A spin glass with local fields on the triangular lattice, repeating every 16 sites

The infinite triangular lattice consists of the integer points (x, y), with metric R² = x² + xy + y². Spins σ = ±1 have H = −Σ J σσ′ − Σ η σ, with bonds on the pairs at R² = 1. The couplings have periods (4,0) and (0,4). Counting x from 0 along each row, the rows y = 0 to 3 of a cell are abcd, efgh, ijkl, mnop. Two letters name a bond, which may cross into the next cell. Unless listed, J = 1 and η = 0.

Sample 1: J = −1 on an, bo, cg, co, ei, fg, hl, lp; η = −1 on d; η = 1 on g, h, k, m; η = −2 on c, j, n; η = 2 on f, l.
Sample 2: J = −1 on cp, ei, fi, mn; η = −1 on c; η = 1 on m; η = −2 on b, n; η = 2 on i, k.
Sample 3: J = −1 on ae, be, co, dh, dm, ef, hl, im, ip, jm, kn; η = −1 on e, p; η = 1 on l, o; η = −2 on a, j; η = 2 on d, k, m, n.
Sample 4: J = −1 on ab, be, bf, dm, dp, no; η = 1 on j, k, p; η = 2 on g, l.

Bound each sample's ground-state energy per cell, E₀, over all configurations of the infinite lattice.

Per cell, E = −S + 2W, where S is the sum of the strengths |J| and |η|, and W is that sum over the broken (positive) terms. A loop with a negative product of J, or a path [a…b] with a negative product of J and its two end fields, must break one of these terms. If such loops and paths are weighted so that those through each term add to at most its strength, their total weight is at most W. Those tried here repeat no letter, paths have at most 6 terms, and loops must close in the infinite lattice.

Sample 1 has S = 63. Its shortest candidates have 3 terms ([cf], [dg], [dh], [dm], [fg], [fj], [gj], [hl], [jk], [jm], [kn], [mn], abn, amn, bno, cdg, cop, efi, ehl, eil, fgj, hkl, ilp, lop), and the best weights give W ≥ 13. Breaking am, bn, cd, cf, dh, ei, fj, hl, ip, op, g, k, m in every cell (a single letter is a field) would pay for these, but gives admn no break. Allowing up to 4, 5 terms (89, 341 candidates) gives 29/2, 15.
The certificate puts weight 1 on bno, cop, efi, ehl, fgj, ilp, [cf], [dg], [jk], cdhg, [cbf], [jim], [lkn], admjn, [hamn]. So E₀ ≥ −63 + 2·15 = −33.
Setting σ = +1 on the whole cell breaks an, bo, cg, co, ei, fg, hl, lp, c, d, j, n, so W = 15 and E₀ = −33. The shortest loops and paths proved 87% of W. A ground state can break terms with spare strength only at zero density, and here these are ab, ae, be, dp, gk, hk, ko, lo, mp, l.

Sample 2 has S = 58. Its shortest candidates have 3 terms ([kn], amn, cdp, cop, eil, fij, jmn), and the best weights give W ≥ 5. Breaking cp, ei, fi, kn, mn in every cell would pay for these, but gives [bok] no break. Allowing up to 4, 5 terms (33, 144 candidates) gives 8, 9.
The certificate puts weight 1 on cdp, eil, [kn], admn, fimj, [bam], [cgk], [ijn], [bopi]. So E₀ ≥ −58 + 2·9 = −40.
Setting σ = +1 on the whole cell breaks cp, ei, fi, mn, b, c, n, so W = 9 and E₀ = −40. The shortest loops and paths proved 56% of W. Strength is spare on ae, ah, bc, be, bf, bn, cf, co, dg, dh, ef, eh, fg, gh, gj, hk, hl, jk, kl, ko, lo, lp, mp, no.

Sample 3 has S = 64. Its shortest candidates have 3 terms ([ad], [ae], [am], [an], [dm], [dp], [el], [jk], [jn], [kn], [lp], [mp], [op], adh, adm, aeh, bco, cop, dgh, dmp, efi, ehl, hkl, ilp, jkn, jmn, kno), and the best weights give W ≥ 14. Breaking ae, co, dh, dm, ef, hl, il, jk, jn, kn, a, e, p in every cell would pay for these, but gives abeh no break. Allowing up to 4, 5 terms (94, 341 candidates) gives 15, 16.
The certificate puts weight 1 on aeh, bco, dmp, dgh, efi, hkl, ilp, kno, [an], [ad], [el], [op], ijnm, [jgk], [kjm], [dcfj]. So E₀ ≥ −64 + 2·16 = −32.
Setting σ = −1 only on e, i, j breaks co, dh, dm, eh, el, fi, fj, gj, hl, il, jk, jn, kn, a, p, so W = 16 and E₀ = −32. The shortest loops and paths proved 88% of W. Strength is spare on ab, am, be, bf, bn, cg, cp, fg, lo, m, n.

Sample 4 has S = 55. Its shortest candidates have 3 terms (abn, adm, bcf, bno, cdp, kno), and the best weights give W ≥ 5. Breaking ab, ad, bc, cd, no in every cell would pay for these, but gives aebn no break. Allowing up to 4, 5 terms (21, 69 candidates) gives 11/2, 6.
The certificate puts weight 1 on abn, adm, cdp, kno, bcgf, befco. So E₀ ≥ −55 + 2·6 = −43.
Setting σ = +1 on the whole cell breaks ab, be, bf, dm, dp, no, so W = 6 and E₀ = −43. The shortest loops and paths proved 83% of W.

All this took 0.5 s, with the cell's loops and paths already listed.